The ground-state spin of spins 1/2 and 1 on a polyhedron of 8 quadrilaterals and 4 pentagons

Sites 1, 3…7, 10…14, 16 have spin s = 1/2; sites 2, 8, 9, 15 have spin s = 1. H = Σ J Sᵢ·Sⱼ over 26 bonds:
J = 3 on 2–15, 8–9
J = 1 on the path 1–2–…–8, the path 9–10–…–16, 1–4, 1–6, 3–11, 4–10, 5–8, 6–14, 7–13, 9–12, 11–16, 13–16
Without diagonalizing, which total spin from 0 to 10 has the least energy E(S)? M is the total Sᶻ.

Bounds are rounded outwards (lower ones down, upper ones up). Differences and the percentage come from the printed bounds.

Lieb–Mattis fails on the loop 1–2–15–14–6–1, with its 5 antiferromagnetic bonds. A best collinear state turns 2, 4, 5, 7, 9, 11, 14, 16 down and frustrates 1–6, 4–5, 11–16, 12–13, for an energy −14 + 2×1 = −12 and |M| = 0. A matrix-product state certifies E(0) ≤ −19.186. Any sector with a lower bound above that is out.

Split H − 3.4M into solvable pieces and their symmetry images, whose minima add up to a lower bound. S(A) sums the spins on the sites A, and a ⊗ b → c gives the sizes of two spins and of their sum. M′ is a piece's own M:
  2.6 S₂·S₁₅ − 2.6M′ is least at 1 ⊗ 1 → 0: 2.6×(−2) − 2.6×0 = −5.2; likewise S₈·S₉
  0.8 S₂·S(1,3) − 0.8M′ is least at 1 ⊗ 1 → 0: 0.8×(−2) − 0.8×0 = −1.6; likewise S₈·S(5,7), S₉·S(10,12) and S₁₅·S(14,16)
  0.2 S₂·S(1,3,15) is least at 1 ⊗ 2 → 1: 0.2×(−3) = −0.6; likewise S₈·S(5,7,9), S₉·S(8,10,12) and S₁₅·S(2,14,16)
  0.6 S₄·S(1,10) − 0.9M′ is least at 1/2 ⊗ 1 → 1/2: 0.6×(−1) − 0.9×(1/2) = −1.05 [8 images]
  0.4 S(1,5)·S(4,6) − 0.8M′ is least at 1 ⊗ 1 → 1: 0.4×(−1) − 0.8×1 = −1.2; likewise S(3,10)·S(4,11), S(6,13)·S(7,14) and S(11,13)·S(12,16)
Bonds in several pieces get their full J: 0.8 + 0.2 = 1 on 1–2; 0.6 + 0.4 = 1 on 1–4, 1–6; 2.6 + 2×0.2 = 3 on 2–15 (and bonds equivalent by symmetry). The pieces' fields total 2×0.9 + 2×0.8 = 3.4 on 1, 3…7, 10…14, 16; 2.6 + 0.8 = 3.4 on 2, 8, 9, 15. The sum is −2×5.2 − 4×1.6 − 4×0.6 − 8×1.05 − 4×1.2 = −32.4, so at M = S, E(S) ≥ −32.4 + 3.4S. That reaches −19.186 at S ≈ 3.89, and excludes S ≥ 4.

A moment bound minimizes ⟨H⟩ requiring only ⟨O†O⟩ ≥ 0 for spin polynomials O of a given degree (at degree 3, scalars and vectors on connected sites), and that S² acts as S(S+1) in the moments used. Optimality adds two facts about a sector's lowest state: ⟨[H, Sᵢ·Sⱼ×Sₖ]⟩ = 0, and ⟨[O, [H, O]]⟩ ≥ 0 for O = Σ c Sᵢ·Sⱼ. Certified bounds on E(S) (costs are for S = 0), with a dash where one wasn't run:
S | multiplets | degree 1 (21 moments, <0.1 s) ≥ | degree 2 (816, 2 s) ≥ | + optimality (816, 3 s) ≥ | + degree 3 (3009, 19 s) ≥ | trial ≤
0 | 4344 | −29.051 | −19.531 | −19.448 | −19.257 | −19.186
1 | 11,139 | −29.086 | −19.470 | −19.391 | −19.107 | −18.789
2 | 13,521 | −28.402 | −18.864 | – | – | –
3 | 11,670 | −27.100 | −17.361 | – | – | –
The spins not listed are already excluded.

Degree 1 removes none; degree 2 removes S = 2 and 3; optimality removes none; degree 3 removes S = 1. E(0) is enclosed to 0.071 (0.37% of 19.186). So the ground state has S = 0, as the collinear state suggests. The lowest level of another spin lies between −19.107 + 19.186 = 0.079 and −18.789 + 19.257 = 0.468 higher. In H − hM, no higher spin crosses before h = 0.079.

Uncertified, symmetrized ⟨Sᵢ·Sⱼ⟩ at S = 0 in the last relaxation (trial state in brackets), for one bond of each symmetry class: −0.55 (−0.55) on 1–2, −0.43 (−0.44) on 1–4, −0.16 (−0.14) on 1–6, −1.69 (−1.68) on 2–15.